Extended Bose–Hubbard model on the dice lattice at filling 1/2

Each site of the infinite dice lattice (a triangular array of A sites, with a B site in every triangle joined to its corners) holds any number of bosons, n = b†b. An A site (1/3 of all) has 6 neighbours, and a B site has 3 neighbours.
H = −Σ_⟨ij⟩ K_ij + 8 Σ_⟨ij⟩ n_i n_j + Σ u_i, with K_ij = b_i†b_j + h.c. and u = 15n(n − 1).
Bound e, the lowest energy per site at mean density ⟨n⟩ = 1/2.

Bounds and percentage ranges are rounded outwards (lower ends down, upper ends up). Gaps and other percentages come from the printed numbers.

Anderson's bound writes H as a sum of overlapping cluster Hamiltonians h, each at least its lowest level. Single bonds need no chemical potential here. Each h conserves N = Σ n, so small N can be diagonalized (levels at or near the minimum are rounded down, to certified floors). For the tail of large N, h is bounded by a sum of one-site floors, since ±K_ij ≤ n_i + n_j, and n_i n_j ≥ 0.
A bond, from A to B, has h = −K₁₂ + 8n₁n₂ + (1/6)u₁ + (1/3)u₂. On |0, 2⟩, |1, 1⟩, |2, 0⟩ it is [10, −√2, 0; −√2, 8, −√2; 0, −√2, 5]. For N = 0…2 the lowest levels are 0, −1.0001, 4.386. For whole n the floor is 2.5n² − 3.5n ≥ 5n − 7 on A and 5n² − 6n ≥ 5n − 6 on B, so h ≥ 5N − 13, which is at least 2 from N = 3 on. So e ≥ 2 × (−1.0001) ≥ −2.001.

For the star of bonds around an A site, let h be u − 1.77n at the centre, plus the mean of 2u − 3.54n − 6K + 48n n_centre over its 6 neighbours. For N = 0…4 the lowest levels are 0, −3.6996, −2.504, −2.581, −2.897, and none is below −3.6990 from there to N = 8. For whole n the floor is 15n² − 22.77n ≥ 9n − 16.77 on the centre and 5n² − 6.59n ≥ 9n − 11.18 on each of 6 tips, so h ≥ 9N − 83.85, which is at least −2.85 from N = 9 on. The stars add up to H with u replaced by u − 1.77n, so e ≥ 0.885 + 1/3 × (−3.6996) ≥ −0.349.

Trial states bound e from above. The best Gutzwiller product of one-site states that was found has probabilities P(0), P(1), … ≈ 0.994, 0.006, <0.001, … with |⟨b⟩| = 0.08 on A, and 0.253, 0.747, <0.001, … with |⟨b⟩| = 0.45 on B. From its unrounded amplitudes, on-site energy 0.002, neighbours' interaction 0.068 and hopping −0.134 give e ≤ −0.064. Products of clusters of 2 and 1 sites, holding 1/6 of the bonds, give −0.075. Those of 4 sites, holding 5/12 of the bonds, give −0.093.

In the table, a cluster's bonds first have equal weights within a class, each with its share of its ends. Then each u, n, K_ij and n_i n_j gets its own weight. The chemical potential is optimized for every entry. Sectors up to the listed N (lower for a row's smaller clusters) are certified one by one, on symmetric states, which hold the lowest level by Perron–Frobenius. A double star is a bond and every bond that touches it. 'With all neighbours' adds every adjacent site, and all bonds among them. Gaps from the reweighted bounds to −0.093 are relative to T = 0.192, the size of the hopping energy in the cluster product.
clusters | sites | N ≤ | states in the largest sector | e ≥ (equal) | e ≥ (reweighted) | gap | seconds
bonds | 2 | 24 | 25 | −2.001 | −2.001 | 994% | 0.1
4-rings | 4 | 6 | 30 | −0.593 | −0.593 | 260% | 0.07
two 4-rings on one bond | 6 | 9 | 1036 | −0.506 | −0.420 | 170% | 0.6
stars | 7, 4 | 10 | 125 | −0.585 | −0.349 | 133% | 0.3
double stars | 9 | 13 | 6054 | −0.478 | −0.325 | 121% | 2
bonds with all neighbours | 9 | 13 | 31985 | −0.398 | −0.284 | 99% | 9

Once averaged over the lattice's symmetries, a state has the same ⟨n⟩, ⟨u⟩ and ⟨K⟩ throughout each class, and reweighting exploits that. The optimum of the equally weighted bonds with all neighbours has these uncertified averages:
part | averages | its best share of the class's u or K
α: 1 A site of degree 6 | ⟨n⟩ = 0.01, ⟨u⟩ = 0.001 | 0.82
β: 1 B site of degree 3 | ⟨n⟩ = 0.48, ⟨u⟩ = 0.002 | 0.29
γ: 3 B sites of degree 1 | ⟨n⟩ = 0.99, ⟨u⟩ = 0.004 | 0.33
δ: 2 B sites of degree 2 | ⟨n⟩ = 0.65, ⟨u⟩ = 0.002 | 0.38
ε: 2 A sites of degree 2 | ⟨n⟩ = 0.24, ⟨u⟩ = 0.010 | 0.18
1 bond α–β | ⟨K⟩ = 0.06 | 0.22
3 bonds α–γ | ⟨K⟩ = 0.09 | 0.32
2 bonds α–δ | ⟨K⟩ = 0.07 | 0.31
2 bonds β–ε | ⟨K⟩ = 0.38 | 0.07
2 bonds δ–ε | ⟨K⟩ = 0.61 | 0.08
After reweighting, ⟨u⟩ = 0.005 on A sites, ⟨u⟩ = 0.003 on B sites and ⟨K⟩ = 0.19 on bonds. Leaving the weights of n, of u or of the bonds unoptimized gives −0.286, −0.285 or −0.342. With all weights free, also making equivalent sites agree on every P(n) up to n = 4 adds nothing visible. At the reweighted optimum (−0.284) the 9-site cluster has N = 1, 2, 3 and 6 with weights 0.04, 0.25, 0.09 and 0.61 (other N have weight 0.01). Thus −0.284 ≤ e ≤ −0.093, and the Gutzwiller bound is too high by 15% to 115% of T.

With the hopping scaled by s, using reweighted double stars:
s | e ≥ | Gutzwiller e ≤ | its largest |⟨b⟩|
1/4 | −0.074 | −0.003 | 0.43
1/2 | −0.153 | −0.015 | 0.44
3/4 | −0.236 | −0.035 | 0.44
5/4 | −0.419 | −0.103 | 0.45
3/2 | −0.522 | −0.152 | 0.46
2 | −0.760 (limited by the tail) | −0.291 | 0.49
As e is concave in s, the true hopping energy at s = 1 is at least (−0.76 + 0.093)/1 = −0.667 and at most (−0.093 + 0.074)/0.75 < −0.025.